Stretching zero-point energy of acetyl iodide

Consider the 6 bonds of acetyl iodide (SMILES CC(=O)I), leaving out all other motion: 1 is C–C (1.503 Å, a = 1.91 Å⁻¹); 2 is C–O (1.179 Å, a = 2.27 Å⁻¹); 3 is C–I (2.256 Å, a = 1.36 Å⁻¹); 4 is C–H (1.100 Å, a = 1.92 Å⁻¹); 5 and 6 are C–H (1.100 Å, a = 1.92 Å⁻¹). With Δrᵢ a bond's extension and aᵢ its Morse parameter, let xᵢ = aᵢΔrᵢ ∈ ℝ, pᵢ = −i∂/∂xᵢ and yᵢ = 1 − exp(−xᵢ). Wilson's kinetic matrix and B3LYP/def2-SVP force constants, rounded and without couplings under 0.4%, give symmetric matrices g and f. In cm⁻¹, H = p·gp + y·fy, with

p·gp = 10.2p₁² + 12.7p₂² + 2.84p₃² + 66.8(p₄² + p₅² + p₆²) − 7.5p₁p₂ − 2.7p₁p₃ − 3.4(p₁p₄ + p₁p₅ + p₁p₆) − 4.3p₂p₃ − 3.7(p₄p₅ + p₄p₆) − 3.1p₅p₆,
y·fy = 30400y₁² + 75500y₂² + 19400y₃² + 36700(y₄² + y₅² + y₆²) + 6500y₁y₂ + 3900y₁y₃ + 690y₁y₄ + 740(y₁y₅ + y₁y₆) + 13000y₂y₃.

Bound its lowest eigenvalue E. All claims are about this model, not about experiment.

Bounds, including any figure marked "at least", are rounded outwards (lower ones down, upper ones up); within lower bounds, ε and d·η/2 are rounded up, and the bonds' energies down. The percentages below come from the printed numbers.

Uncoupled, each bond would be a Morse oscillator with energy √(gᵢᵢfᵢᵢ) − gᵢᵢ/4, in all 554.298 + 976.034 + 234.015 + 1549.046 + 2·1549.046 = 6411.485. Since |2gᵢⱼpᵢpⱼ| ≤ ε(gᵢᵢpᵢ² + gⱼⱼpⱼ²) for ε = |gᵢⱼ|/√(gᵢᵢgⱼⱼ), and likewise for f, paying for the cross terms leaves the shares (0.221, 0.312, 0.391, 0.878, 0.882, 0.882) of the gᵢᵢ and (0.816, 0.762, 0.749, 0.989, 0.988, 0.988) of the fᵢᵢ. So E ≥ 235.9 + 476.46 + 126.74 + 1444.37 + 2·1446.88 = 5177.23, and with one quantum in bond 3 the next level is at least 5429.06.

Completing a square with any vector field F(x) gives p·gp ≥ div F − F·g⁻¹F. Take F = N(y − η) for a matrix N with diagonal d, so that div F = Σdᵢ(1 − yᵢ), and put η = f⁻¹d/2. What remains is a quadratic form, and

E ≥ tr N − d·η/2 whenever f − Nᵀg⁻¹N ⪰ 0.

For N = diag(295.7, 686.7, 120.1, 1477.9, 1481.7, 1481.7) that matrix has the pivots 18500, 17000, 11200, 3250, 2290, 2.16, and E ≥ 5543.8 − 46.80. The choice N = √(gf) makes the matrix vanish. Its trace is half the sum of the harmonic frequencies 394.7, 1031.3, 1956.8, 3048.7, 3167.6, 3177.0, which before their rounding is at least 6388.02. It has d = (529.98, 963.09, 199.55, 1565.11, 1565.15, 1565.15) and η = (0.00717, 0.00586, 0.00246, 0.0213, 0.0213, 0.0213), whose unrounded values give d·η/2 ≤ 54.87.

From above, take the product of exp(−bᵢ(1 − mᵢ)xᵢ + bᵢyᵢ), with b = (54.59, 77.1, 82.65, 23.44, 23.44, 23.44) and means ⟨y⟩ = m = (0.00756, 0.00587, 0.00332, 0.0213, 0.0213, 0.0213). Its energy is 3178.65 (kinetic) + 3178.58 (variances) + 55.49 (m·fm). Ritz's method multiplies it by polynomials in y. Each distance below is to the best opposite bound, 6333.15 or 6333.37, relative to the anharmonic correction 54.87.

method | bound | distance | time
N diagonal | ≥ 5497.00 | 1520% | 30 ms
N on bonds that meet (24 entries) | ≥ 6331.7 | 3.0% | 30 ms
N full (36 entries) | ≥ 6333.15 | 0.40% | 10 ms
degree 0 (1 function) | ≤ 6412.8 | 145% | 40 ms
degree 2 (28 functions) | ≤ 6340.2 | 13% | 40 ms
degree 4 (210 functions) | ≤ 6334.04 | 1.6% | 60 ms
degree 6 (924 functions) | ≤ 6333.43 | 0.51% | 80 ms
degree 8 (3003 functions) | ≤ 6333.37 | 0.40% | 200 ms

Temple's inequality cannot start, since 5429.06 is 904 below the trial energy. So 6333.15 ≤ E ≤ 6333.37 for acetyl iodide, and the uncoupled value is too high by at least 78.

Forcing some entries of N to zero, and maximizing its trace again, shows what the 5 kinds of pair with the largest |NᵢⱼNⱼᵢ| are worth; the loss is the fall in the lower bound. Couplings are relative to the geometric mean of the diagonal, and the correlation of the y's is the Ritz state's.

pairs | bonds | in g | in f | correlation | loss
(1,2) | C–C, C–O | −0.329 | 0.068 | −0.187 | 200
(2,3) | C–O, C–I | −0.358 | 0.170 | −0.220 | 130
(1,3) | C–C, C–I | −0.251 | 0.080 | −0.186 | 100
(4,5) (4,6) | C–H, C–H | −0.028 | 0 | −0.014 | 61
(1,4) | C–C, C–H | −0.065 | 0.010 | −0.034 | 29

For other masses, recalculate the full N, and the Ritz value at degree 8 with b and m adapted to the new g. A deuteron on bond 4 makes g₄₄ = 35.99 and 5923.14 ≤ E ≤ 5923.36. A deuteron on bond 5 makes g₅₅ = 35.99 and 5923.19 ≤ E ≤ 5923.41. These brackets do not decide which site is lowest.

Gaps and ratios use the printed bounds unless stated. Intermediate decimals and uncertified values are each rounded from full precision. The final lower bound is that of the full N, kept to eight decimals.